Effective mass along ∇y from the ground state's density, in an oblique lattice with plane group p1

In the infinite continuum, H = −∇² + (∇²√ρ)/√ρ has ground state √ρ, where

ρ = 1 − 0.2 C₁ − 0.3 C₂ + 0.15 C₃
C₁ = sin x
C₂ = cos y
C₃ = cos(x − y)

The coordinates are the phases of the reciprocal basis vectors, in which ∇² = ∂x² + 0.5∂x∂y + 1.25∂y². For small k along ∇y the lowest band is φ|k|². Bound φ = m/m*, which is also a mean-field condensate's superfluid fraction at this density.

Bounds are rounded outwards (lower ones down, upper ones up). Percentages come from the printed numbers.

For periodic u, the state √ρ exp(iκ(y + u)) has energy κ²J, where J = ⟨ρ|∇(y + u)|²⟩ is a mean over the cell. The best u is exact to order κ², so φ = min J/1.25. Subdividing the cell proves 0.42 ≤ ρ ≤ 1.58, so φ ≥ 0.42. By Cauchy–Schwarz, any conserved current also gives a lower bound. A uniform one gives φ ≥ 1/⟨1/ρ⟩ ≥ 0.91. At fixed y, ρ averages to 1 − 0.3 cos y, so the best u(y) gives the harmonic mean of that, φ ≤ 0.954.

Any u has a residual r = ∇·ρ∇(y + u), and correcting it would lower J by exactly ⟨r (−∇·ρ∇)⁻¹ r⟩. Replacing ρ there by its extremes puts the minimum between J − R/0.42 and J − R/1.58, where R = ⟨r (−∇²)⁻¹ r⟩. These twelve waves are needed, with −∇²f = tf:

wave | t | mean square
f₁ = cos x | 1 | 1/2
f₂ = sin y | 1.25 | 1/2
f₃ = sin(x − y) | 1.75 | 1/2
f₄ = sin x | 1 | 1/2
f₅ = cos y | 1.25 | 1/2
f₆ = cos(x − y) | 1.75 | 1/2
f₇ = cos(x + y) | 2.75 | 1/2
f₈ = sin 2x | 4 | 1/2
f₉ = cos(2x − y) | 4.25 | 1/2
f₁₀ = sin(x − 2y) | 5 | 1/2
f₁₁ = sin 2y | 5 | 1/2
f₁₂ = sin(2x − 2y) | 7 | 1/2

∇y·∇C₁ = 0.25 f₁, ∇y·∇C₂ = −1.25 f₂ and ∇y·∇C₃ = f₃. So u = 0 has r = −0.05 f₁ + 0.375 f₂ + 0.15 f₃ and R = 0.05²×(1/2)/1 + 0.375²×(1/2)/1.25 + 0.15²×(1/2)/1.75 ≈ 0.06393, giving 0.878 ≤ φ ≤ 0.968, which gains nothing from below. Next vary u in f₁, f₂ and f₃.

−∇·(C₁∇f₁) = f₈
−∇·(C₂∇f₁) = (3/8) f₆ + (5/8) f₇
−∇·(C₃∇f₁) = (1/8) f₅ + (7/8) f₉
−∇·(C₁∇f₂) = (1/2) f₆ − (3/4) f₇
−∇·(C₂∇f₂) = (5/4) f₁₁
−∇·(C₃∇f₂) = (1/8) f₄ − (9/8) f₁₀
−∇·(C₁∇f₃) = (1/2) f₅ − (5/4) f₉
−∇·(C₂∇f₃) = (3/8) f₄ + (11/8) f₁₀
−∇·(C₃∇f₃) = (7/4) f₁₂

With coefficients c₁, c₂ and c₃, J = 1.25 + 0.05 c₁ − 0.375 c₂ − 0.15 c₃ + 0.5 c₁² + 0.625 c₂² + 0.875 c₃². Near its minimum, u = −0.05 f₁ + 0.3 f₂ + 0.09 f₃ has J ≈ 1.18609 and
r = −0.0075 f₃ + 0.0045 f₄ + 0.0099375 f₅ + 0.024375 f₆ − 0.054375 f₇ − 0.01 f₈ − 0.0159375 f₉ + 0.08775 f₁₀ + 0.1125 f₁₁ − 0.023625 f₁₂.
Then R ≈ 0.00289 (its largest parts being 44% from f₁₁, 27% from f₁₀ and 19% from f₇), so 0.9433 ≤ φ ≤ 0.9475. The best u has the symmetry of ∇y·∇ρ, and all such waves up to a cutoff give:

symmetrized waves in u | J/1.25 ≤ | φ ≥ | φ ≤ | width/(1 − φ) | time
6 with t ≤ 1.75 | 0.9487 | 0.9436 | 0.9474 | 7.1% | 1 ms
16 with t ≤ 5 | 0.94648 | 0.94609 | 0.94638 | 0.54% | 12 ms
38 with t ≤ 12.25 | 0.946295 | 0.946277 | 0.946290 | 0.024% | 1 ms
86 with t ≤ 29.75 | 0.94628579 | 0.94628540 | 0.94628569 | 0.00054% | 2 ms

So 1.05676331 ≤ m*/m ≤ 1.05676364. Second order in ρ − 1 gives 1 − 0.06393/1.25, which is provably too high, by about 4.8% of 1 − φ. Along ∇x, φ lies in [0.9729, 0.9730], so that direction is lighter.

Changing the modulation gives:

ρ | second order | certified φ
1 − 0.1 C₁ − 0.15 C₂ + 0.075 C₃ | 0.9872 | [0.9870, 0.9871]
1 − 0.3 C₂ + 0.15 C₃ | 0.9499 | [0.9480, 0.9481]
1 − 0.2 C₁ + 0.15 C₃ | 0.9939 | [0.9937, 0.9938]
1 − 0.2 C₁ − 0.3 C₂ | 0.9540 | [0.9522, 0.9523]